Which types of cubic operator raise the lower bound: Sc(CO)Cl with its Sc–Cl bond stretched to 4.80 Å (triplet), in the valence orbitals of 6-31G

Sc(CO)Cl, linear at the metal, with its Sc–Cl bond stretched from 2.27 to 4.80 Å. Its nuclei are fixed at these points, in Å:
Sc 0 0 0.848
C 0 0 2.868
O 0 0 4.018
Cl 0 0 −3.952
We keep 20 electrons in 18 localized ROHF/6-31G valence orbitals of the triplet, freeze 32 core electrons and leave out everything beyond the span of the intrinsic atomic orbitals (built on a minimal ANO-RCC basis, with no 4p shell on Sc). Filled in Hartree–Fock: 1 = σ(Sc–C), 2 = σ(C–O), 3 = πy(C–O), 4 = πx(C–O), 5 = sp(O), 6 = s(Cl), 7 = px(Cl), 8 = py(Cl), 9 = pz(Cl). Half filled: 10 = dx²−y²(Sc), 11 = dyz(Sc) + py(C) − py(O). Empty: 12 = sd(Sc), 13 = dxy(Sc), 14 = dxz(Sc), 15 = σ*(Sc–C), 16 = πy*(Sc–C), 17 = πx*(C–O), 18 = σ*(C–O).

H is the Hamiltonian in these orbitals, defined by its integrals rounded to doubles, and E₀ is its lowest triplet energy, in this finite basis and not the continuum. Energies are in millihartree, measured from the Hartree–Fock energy, rounded to −1331.76743 hartree. Hartree–Fock means the solution that our iterations reach, which need not be the lowest. Bounds are proved, rounding errors included, and other numbers are only computed. The bounds are rounded outwards, and the windows between them come from the printed numbers, as do percentages. A solve can stop short of its optimum, usually by under 0.1 millihartree, so two solves of the same program can differ slightly.

A lower bound L comes from a semidefinite program that writes H − L as a sum of squares, plus terms that vanish at this electron number and spin. The P, Q and G conditions supply the squares O†O in which O is a sum of terms a_p a_q (P), of terms a†_p a†_q (Q), or of terms a†_p a_q and a constant (G). The T2′ condition supplies (C + u)†(C + u) + (C + v)(C + v)†, whose three-body parts cancel. Here C is a sum of cubic terms a†_p a_q a_r, and u and v are sums of single annihilators. We take the state with S_z = S, and use the terms of T2′ that change S_z by ½. The dual program minimizes the energy over one- and two-electron density matrices that give the vanishing terms a zero mean and no allowed square a negative one. No real state need have these relaxed density matrices. A square's mean is a quadratic form in its coefficients, so each condition says that this form's matrix has no negative eigenvalue. To write it, we normal-order the terms with respect to Hartree–Fock, and count distinct products of spin-orbital operators as orthonormal.

An upper bound comes from a trial state, for which we try two or more choices of orbitals and starting point, suggested by a rough solve with T2′, and keep the most promising. Apart from the bound, we compute the state's second-order perturbation correction, from a random sample of its terms if there are too many to sum.

A selected-CI trial state of about 200,000 determinants in localized orbitals gives E₀ ≤ −126.0, and second-order perturbation theory would lower its energy by less than 0.01. P, Q and G give E₀ ≥ −163.7, so the window between the bounds is 37.7 wide.

The whole T2′ matrix has rows for 18³ = 5832 index triples pqr. It gives E₀ ≥ −128.3, a window of 2.3. We now build it up by type, with u and v ranging over all orbitals. We sort the orbitals into classes: f = 1–9 (filled); h = 10, 11 (half filled); e = 12–18 (empty). A pattern such as e†fe stands for the terms a†_p a_q a_r with p in e, one of q and r in f and the other in e, and ∗ is any orbital. Each round tries adding each of several patterns, and keeps the one that gains most per new triple. We stop after 11 rounds, or sooner if we have 94% of the whole matrix's gain or fewer than three candidates.

Before trying a change, we find the lowest and the fifth-lowest eigenvalue of the enlarged T2′ matrix at the present relaxed density matrices, in thousandths. A negative eigenvalue is a violation, and any above −0.05 is shown as 0.

We consider the patterns with at most one ∗. A round's candidates are those that hold under 45% of all triples and would add something, counting as one any that would add the same triples. If that makes 20 or more, we cut them down to those that would add at least 10% to our triples, or at least 2% of all triples. If there are more than twelve candidates, we make a quick estimate of the lowest eigenvalue with each, and try the seven with the lowest ratio of that to (new triples)^0.6, and four others at random.

Round 1. We try 11 of the 33 candidates.
pattern | new triples | lowest eigenvalue | fifth
f†ff | 729 | −7.2 | −3.8
h†ff | 162 | 0 | 0
e†fh | 252 | 0 | 0
e†hh | 28 | 0 | 0
e†he | 196 | −5.5 | 0
e†h∗ | 476 | −11.4 | −0.1
e†e∗ | 1421 | −17.7 | −14.8
∗†fh | 648 | −4.8 | −1.1
∗†fe | 2268 | −14.9 | −10.1
∗†he | 504 | −11.7 | −2.8
∗†ee | 882 | −16.4 | −5.4
Gains (here and below, from the unrounded bounds), largest first: ∗†fe 7.4, e†e∗ 4.9, ∗†ee 2.6, e†h∗ 0.44, f†ff 0.38, ∗†he 0.34, e†he 0.11, ∗†fh 0.07, h†ff 0.00, e†fh 0.00, e†hh 0.00.
We add e†e∗, which makes 1421 triples and gives E₀ ≥ −158.8, a window of 32.8.

Round 2, with e†e∗. We try 11 of the 22 candidates.
pattern | new triples | lowest eigenvalue | fifth
f†fh | 324 | −12.2 | −5.0
f†e∗ | 1827 | −19.7 | −15.4
h†h∗ | 136 | −24.6 | −6.9
h†e∗ | 406 | −26.8 | −8.1
e†ff | 567 | −20.8 | −6.4
e†f∗ | 819 | −21.6 | −9.7
∗†ff | 1458 | −28.9 | −10.3
∗†fh | 648 | −14.6 | −6.9
∗†fe | 1386 | −19.0 | −7.4
∗†he | 308 | −25.0 | −6.8
∗†ee | 539 | −13.8 | −4.6
Gains, largest first: f†e∗ 15.3, ∗†ff 12.2, ∗†fe 9.4, ∗†fh 5.6, e†f∗ 5.0, h†e∗ 4.4, ∗†he 4.1, h†h∗ 4.0, e†ff 3.8, ∗†ee 3.8, f†fh 3.4.
We add h†h∗, which makes 1557 triples and gives E₀ ≥ −154.8, a window of 28.8.

Round 3, with e†e∗ and h†h∗. We try 11 of the 20 candidates.
pattern | new triples | lowest eigenvalue | fifth
f†fh | 324 | −6.8 | −3.8
f†he | 252 | −6.9 | −0.8
f†ee | 441 | −11.7 | −5.3
f†e∗ | 1827 | −18.7 | −14.5
h†fe | 252 | −2.8 | −1.8
e†ff | 567 | −21.6 | −6.3
e†f∗ | 819 | −22.4 | −11.0
e†h∗ | 280 | −10.0 | −3.9
∗†ff | 1458 | −26.5 | −9.7
∗†fh | 576 | −13.7 | −5.6
∗†ee | 539 | −18.7 | −6.7
Gains, largest first: f†e∗ 16.2, ∗†ff 11.5, ∗†ee 6.4, e†f∗ 6.1, f†ee 4.7, e†ff 4.3, ∗†fh 3.8, f†fh 2.2, e†h∗ 1.7, f†he 1.4, h†fe 1.0.
We add ∗†ee, which makes 2096 triples and gives E₀ ≥ −148.4, a window of 22.4.

Round 4, with e†e∗, h†h∗ and ∗†ee. We try 11 of the 17 candidates.
pattern | new triples | lowest eigenvalue | fifth
f†ff | 729 | −4.6 | −3.6
f†fh | 324 | −6.9 | −3.9
f†f∗ | 2187 | −14.5 | −8.8
f†he | 252 | −10.2 | −5.3
f†h∗ | 612 | −13.4 | −7.8
h†ff | 162 | −4.1 | −0.4
e†ff | 567 | −14.8 | −4.2
e†fh | 252 | −5.0 | −1.5
e†f∗ | 819 | −15.0 | −5.1
∗†ff | 1458 | −21.1 | −7.6
∗†fh | 576 | −8.8 | −4.3
Gains, largest first: f†f∗ 12.0, ∗†ff 9.2, f†h∗ 7.4, e†f∗ 4.1, ∗†fh 3.6, f†he 3.5, f†ff 3.4, e†ff 2.8, f†fh 2.5, e†fh 0.89, h†ff 0.50.
We add f†he, which makes 2348 triples and gives E₀ ≥ −144.9, a window of 18.9.

Round 5, with e†e∗, h†h∗, ∗†ee and f†he. We try 11 of the 18 candidates.
pattern | new triples | lowest eigenvalue | fifth
f†fh | 324 | −6.4 | −3.6
f†fe | 1134 | −11.9 | −5.9
f†f∗ | 2187 | −13.8 | −8.1
f†hh | 36 | −3.3 | −0.5
f†h∗ | 360 | −6.4 | −4.3
h†fe | 252 | −3.3 | −2.1
e†ff | 567 | −13.8 | −3.3
e†f∗ | 819 | −13.8 | −4.1
e†hh | 28 | −2.5 | −0.5
∗†ff | 1458 | −18.6 | −6.0
∗†hh | 64 | −5.5 | −1.5
Gains, largest first: f†f∗ 11.8, f†fe 8.6, ∗†ff 8.1, f†h∗ 3.9, e†f∗ 3.7, f†fh 2.6, e†ff 2.6, h†fe 1.4, ∗†hh 1.4, f†hh 1.1, e†hh 0.38.
We add f†hh, which makes 2384 triples and gives E₀ ≥ −143.8, a window of 17.8.

Round 6, with e†e∗, h†h∗, ∗†ee, f†he and f†hh. We try 11 of the 15 candidates.
pattern | new triples | lowest eigenvalue | fifth
f†fh | 324 | −6.2 | −2.9
f†fe | 1134 | −11.1 | −5.7
f†f∗ | 2187 | −12.8 | −7.5
h†ff | 162 | −2.1 | −0.1
h†fe | 252 | −3.4 | −2.1
h†f∗ | 414 | −3.5 | −2.4
e†ff | 567 | −12.8 | −3.2
e†f∗ | 819 | −12.9 | −4.1
e†hh | 28 | −3.2 | −0.5
∗†ff | 1458 | −18.0 | −5.9
∗†fh | 576 | −7.6 | −3.4
Gains, largest first: f†f∗ 11.2, f†fe 8.4, ∗†ff 7.6, e†f∗ 3.8, ∗†fh 3.7, f†fh 2.8, e†ff 2.7, h†f∗ 1.7, h†fe 1.4, h†ff 0.35, e†hh 0.32.
We add e†hh, which makes 2412 triples and gives E₀ ≥ −143.5, a window of 17.5.

Round 7, with e†e∗, h†h∗, ∗†ee, f†he, f†hh and e†hh. We try 11 of the 13 candidates.
pattern | new triples | lowest eigenvalue | fifth
f†fh | 324 | −6.5 | −3.1
f†fe | 1134 | −11.0 | −5.7
f†f∗ | 2187 | −12.7 | −7.3
h†ff | 162 | −1.9 | −0.1
h†fe | 252 | −3.3 | −2.1
h†f∗ | 414 | −3.3 | −2.3
e†ff | 567 | −12.5 | −3.3
e†f∗ | 819 | −12.6 | −4.1
∗†ff | 1458 | −17.9 | −5.9
∗†fh | 576 | −7.9 | −3.7
∗†fe | 1386 | −11.3 | −6.5
Gains, largest first: f†f∗ 11.2, ∗†fe 9.6, f†fe 8.4, ∗†ff 7.6, ∗†fh 4.1, e†f∗ 4.0, f†fh 3.1, e†ff 2.8, h†f∗ 1.6, h†fe 1.3, h†ff 0.31.
We add f†fh, which makes 2736 triples and gives E₀ ≥ −140.4, a window of 14.4.

Round 8, with e†e∗, h†h∗, ∗†ee, f†he, f†hh, e†hh and f†fh.
pattern | new triples | lowest eigenvalue | fifth
f†ff | 729 | −3.8 | −2.2
f†fe | 1134 | −6.8 | −4.2
f†f∗ | 1863 | −7.8 | −5.5
h†ff | 162 | −1.3 | −0.4
h†fe | 252 | −2.4 | −1.4
h†f∗ | 414 | −2.5 | −1.5
e†ff | 567 | −6.7 | −2.6
e†fh | 252 | −1.8 | −1.0
e†f∗ | 819 | −6.8 | −3.8
∗†ff | 1458 | −10.8 | −4.5
∗†fe | 1386 | −7.1 | −5.3
Gains, largest first: f†f∗ 8.1, ∗†fe 8.1, f†fe 7.3, ∗†ff 6.8, e†f∗ 3.6, e†ff 2.4, f†ff 2.1, h†f∗ 1.3, h†fe 1.0, e†fh 1.0, h†ff 0.34.
We add f†fe, which makes 3870 triples and gives E₀ ≥ −133.1, a window of 7.1.

Round 9, with e†e∗, h†h∗, ∗†ee, f†he, f†hh, e†hh, f†fh and f†fe.
pattern | new triples | lowest eigenvalue | fifth
f†ff | 729 | −1.6 | −1.0
h†ff | 162 | −1.1 | −0.1
h†fe | 252 | −1.2 | −0.4
h†f∗ | 414 | −1.4 | −0.8
e†ff | 567 | −3.0 | −1.4
e†fh | 252 | −1.4 | −0.6
e†f∗ | 819 | −3.0 | −1.9
∗†ff | 1458 | −4.0 | −2.3
Gains, largest first: ∗†ff 3.4, e†f∗ 2.8, e†ff 1.8, h†f∗ 1.0, e†fh 0.94, f†ff 0.86, h†fe 0.78, h†ff 0.29.
We add e†fh, which makes 4122 triples and gives E₀ ≥ −132.1, a window of 6.1.

Round 10, with e†e∗, h†h∗, ∗†ee, f†he, f†hh, e†hh, f†fh, f†fe and e†fh.
pattern | new triples | lowest eigenvalue | fifth
f†ff | 729 | −1.4 | −0.9
h†ff | 162 | −1.1 | −0.1
h†fe | 252 | −0.8 | −0.3
h†f∗ | 414 | −1.4 | −0.4
e†ff | 567 | −2.7 | −1.2
∗†ff | 1458 | −3.4 | −2.2
Gains, largest first: ∗†ff 3.3, e†ff 1.9, h†f∗ 0.87, f†ff 0.79, h†fe 0.59, h†ff 0.31.
We add e†ff, which makes 4689 triples and gives E₀ ≥ −130.3, a window of 4.3.

So 80% of the triples gain 33.4 of the possible 35.4, or 94%.